He₂³⁺ at a bond length of 0.6 in a magnetic field of 6: finding a lower bound with a short, complete proof

An electron moves around two fixed nuclei on the z axis: A, of charge 2, at z = −0.3, and B, of charge 2, at z = 0.3. Its distances are a from A, b from B and ρ from the axis. A magnetic field of strength 6 is parallel to z. In the symmetric gauge, and with spin left out, it adds 6²/8 times the squared distance from the axis. E is the lowest level with angular momentum 0 about the z axis. In atomic units, without the constant Coulomb energy between A and B,
  H = −∇²/2 + V, with V = −2/a − 2/b + 9ρ²/2.
A large variational calculation gives a computed E, which guides the searches but is not used in the proofs. The task is to prove a lower bound without a basis set, and to find an upper bound.

Use the prolate spheroidal coordinates λ = 5(a + b)/3 and μ = 5(a − b)/3, and let p = λ² − μ², so that λ ≥ 1, −1 ≤ μ ≤ 1 and V = 81(1 − μ²)(λ² − 1)/200 − 40λ/(3p). The lowest state is unique and has no nodes, so it is a function of λ and μ that is even in μ. With Δ = ∇²,
  |∇λ|² = 100(λ² − 1)/(9p), |∇μ|² = 100(1 − μ²)/(9p), ∇λ·∇μ = 0, Δλ = 200λ/(9p), Δμ = −200μ/(9p).

The local energy of φ = exp(−S) is
  W = Hφ/φ = V + ΔS/2 − |∇S|²/2.
For any state ψ of this form, integration by parts gives ⟨ψ|H − W|ψ⟩ = ∫|∇ψ − ψ∇φ/φ|²/2 ≥ 0, so E ≥ inf W (Barta's inequality). Here S must be finite inside the region. It may have cusps, but no kink across a surface, which would add a delta function to W. To be checked by hand, the proof must be short, so allow at most 30 terms in the numerator of W minus a constant, as one fraction in λ and μ. Limits are for ε → 0⁺. Proved bounds are rounded outwards, the window comes from the printed bounds, and its percentage is rounded up.

A beam search adds simple terms to S one at a time, within that limit, with constants sized from the variational calculation. At each step it keeps up to three forms of S, judged by their gap to the computed E and the length of the numerator, and in all it tries about 330. The steps below retrace the start of the winning form, and show in hindsight that all but the last fall short of the final bound. Each new term is compared with others that are picked afterwards, from those that do clearly worse, or from the best few of those that are too long for the search.

Start with S = αλ, for which
  W = −50α²(λ² − 1)/(9p) + 81(1 − μ²)(λ² − 1)/200 + 20(5α − 6)λ/(9p).
A search over simple configurations finds a few that bound inf W from above.
  At λ = 1, μ = 1 − ε (at B), εW tends to C₁ = 50α/9 − 20/3, which must not be negative.
  At λ = 2, μ = 1 (on the axis, 0.30 from B), W is W₁ = −50α²/9 + 200α/27 − 80/9.
So inf W ≤ W₁ + C₁ = −50α²/9 + 350α/27 − 140/9 = −1295/162 − 25(6α − 7)²/162. Whatever the coefficients, that is at most −7.9.

Some candidates for a term βf, with all the coefficients optimized (computed):
  f | terms in the numerator | best β | inf W
  1/(3 + λ + μ) + 1/(3 + λ − μ) | 60 | −6.0 | −7.7
  ln(3 + λ²μ²) | 22 | no gain (meaning under about 1% of what is left to gain)
  λμ⁴ | 13 | −0.066 | −6.0
  1/λ² | 13 | no gain
  μ² | 8 | −0.19 | −5.4
Another candidate within the limit, λμ², does better at this step. But the winning form has f = μ², for which Δf = 200(1 − 3μ²)/(9p), so that S = αλ + βμ² and
  W = 100β(1 − μ²)/(9p) − 50α²(λ² − 1)/(9p) + 81(1 − μ²)(λ² − 1)/200 + 20(5α − 6)λ/(9p) − 200βμ²/(9p) − 200β²μ²(1 − μ²)/(9p).
A search over simple configurations finds a few that bound inf W from above.
  At λ = 1/ε + 1, μ = 1 (far away, on the axis, on the side of B), W tends to W₁ = −50α²/9.
  At λ = 2, μ = 1 (on the axis, 0.30 from B), W is W₂ = −50α²/9 + 200α/27 − 200β/27 − 80/9.
  At λ = 1, μ = 0 (between A and B, in the midplane), W is W₃ = 100α/9 + 100β/9 − 40/3.
So inf W ≤ W₁/4 + 9W₂/20 + 3W₃/10 = −35α²/9 + 20α/3 − 8 = −36/7 − 5(7α − 6)²/63. Whatever the coefficients, that is at most −5.14.

Some candidates for a term γf, with all the coefficients optimized (computed):
  f | terms in the numerator | best γ | inf W
  1/(1 + λ + μ) + 1/(1 + λ − μ) | 60 | 0.061 | −5.33
  μ²(1 − μ²)(λ² − 1) | 20 | 0.011 | −5.25
  (1 − μ²)(λ² − 1)/(3 + λ)² | 31 | 0.53 | −5.20
  λ²(1 − μ²) | 12 | 0.057 | −4.91
Another candidate within the limit, λ(1 − μ²)(λ² − 1)/(2 + λ), does better at this step. But the winning form has f = λ²(1 − μ²), for which Δf = −200(1 − 2λ² − μ²)/(9p), so that S = αλ + βμ² + γλ²(1 − μ²).
The winning form has two more terms, (1 − μ²)(λ² − 1)/(1 + λ) and ln(3 + λ), which raise inf W to about −4.71 (computed). But no short proof is found beyond this step, so stop here.
This step's optimum has α ≈ 0.880, β ≈ −0.103 and γ ≈ 0.0574. To leave room to round the coefficients, aim for E ≥ −4.95. No short proof of that is found, so settle for E ≥ −5. The best bound proved along the way is E ≥ −4.77, with S = 91λ/100 − 9μ²/100 + 9λ²(1 − μ²)/100 − 27(1 − μ²)(λ² − 1)/(200(1 + λ)), but its proof is not short enough to check by hand.

Round the coefficients to fractions one at a time, optimizing the rest again. Repeat with larger denominators, and keep the shortest proof found. With S = 22λ/25 − μ²/10 + 3λ²(1 − μ²)/50,
  ∂S/∂λ = 22/25 + 3λ(1 − μ²)/25
  ∂S/∂μ = −μ/5 − 3λ²μ/25
  ΔS = −8(4 − 22λ − 3λ² − 9μ²)/(9p)
Multiply W + 5 by D = 1800(λ² − μ²), which is positive, one part at a time:
  D(V + 5) = −24000λ + 8271λ² − 8271μ² + 729λ⁴ − 729μ⁴ − 729λ⁴μ² + 729λ²μ⁴
  DΔS/2 = −3200 + 17600λ + 2400λ² + 7200μ²
  D|∇S|²/2 = 16(22 + 3λ − 3λμ²)²(λ² − 1) + 16μ²(1 − μ²)(5 + 3λ²)²
    = −7744 − 2112λ + 7600λ² + 400μ² + 2112λ³ + 2112λμ² + 144λ⁴ + 768λ²μ² − 400μ⁴ − 2112λ³μ² − 144λ⁴μ² − 624λ²μ⁴
  N = D(W + 5) = 4544 − 4288λ + 3071λ² − 1471μ² − 2112λ³ − 2112λμ² + 585λ⁴ − 768λ²μ² − 329μ⁴ + 2112λ³μ² − 585λ⁴μ² + 1353λ²μ⁴
Using the symmetry, put λ = 1 + v, with 0 ≤ μ ≤ 1 and v ≥ 0. Then
  N = 1800 − 2142v − 2824μ² + 245v² + 348μ²v + 228v³ + 1024μ⁴ + 2058μ²v² + 585v⁴ + 2706μ⁴v − 228μ²v³ + 1353μ⁴v² − 585μ²v⁴
    = (1 − μ²)³N₁ + μ²(1 − μ²)²N₂ + μ⁴(1 − μ²)N₃ + 8μ⁶v(114 + 457v)
  N₁ = 1800 − 2142v + 245v² + 228v³ + 585v⁴
    Its terms come closest to cancelling near v = 0.92, so try simple squares, including some that are small there, and choose among them by linear programming:
    = 1071(1 − v)² + 413(1 − v²)² + 316 + 228v³ + 172v⁴
  N₂ = 2576 − 6078v + 2793v² + 456v³ + 1170v⁴
    Its terms come closest to cancelling near v = 0.71, so try simple squares, including some that are small there, and choose among them by linear programming:
    = 2(45 + 4v)(5 − 7v)² + 270(1 − 2v²)² + 56 + 22v + 23v² + 64v³ + 90v⁴
  N₃ = 776 − 3024v + 6204v² + 228v³ + 585v⁴
    Its terms come closest to cancelling near v = 0.34, so try simple squares, including some that are small there, and choose among them by linear programming:
    = 504(1 − 3v)² + 272 + 1668v² + 228v³ + 585v⁴
In the final forms, every term is a product of squares and of factors that are nonnegative in the allowed ranges, so W ≥ −5 everywhere, and E ≥ −5.

For an upper bound, try ψ = P exp(−S), with S = αλ and P a polynomial. With the parameters optimized (computed), a constant polynomial gives −4.469.
For one more term in it, eight candidates are tried. The best, and a few of those that do clearly worse, would give:
  λμ²: −4.570
  λ²μ²: −4.549
  λ³: −4.499
  μ⁴: −4.525
  λ: −4.508
Keep λμ².
The other seven are tried for the next term, and are listed in the same way:
  μ²: −4.574
  μ⁴: −4.571
  λ: −4.594
  λ²: −4.602
  (1 − μ²)(λ² − 1): −4.594
Keep λ².

Take S = λ and P = 31 + 5λμ² − λ². By the variational principle E ≤ ⟨WP² + |∇P|²/2⟩/⟨P²⟩, where ⟨X⟩ is the mean of X with weight exp(−2S). Here
  W = V + ΔS/2 − |∇S|²/2 = 50/(9p) − 81/200 − 20λ/(9p) − 50λ²/(9p) + 81λ²/200 + 81μ²/200 − 81λ²μ²/200
  P² = 961 − 62λ² + 310λμ² + λ⁴ − 10λ³μ² + 25λ²μ⁴
  |∇P|²/2 = −50(4λ² − 20λμ² − 4λ⁴ − 100λ²μ² + 25μ⁴ + 20λ³μ² + 75λ²μ⁴)/(9p)
The volume element is proportional to λ² − μ², with μ from 0 to 1 and λ from 1 to ∞. Every integrand is then a polynomial times exp(−kλ), and the integrals Aₙ of λⁿ exp(−kλ) obey Aₙ = A₀ + nAₙ₋₁/k.
With the exact means, ⟨P²⟩ ≈ 887.15 and ⟨WP² + |∇P|²/2⟩ ≈ −4080.5, which proves E ≤ −4.599.

Together, −5 ≤ E ≤ −4.599, a window of 0.401. The continuum starts at 3, so the state is bound, and the window is at most 5.3% of its binding energy.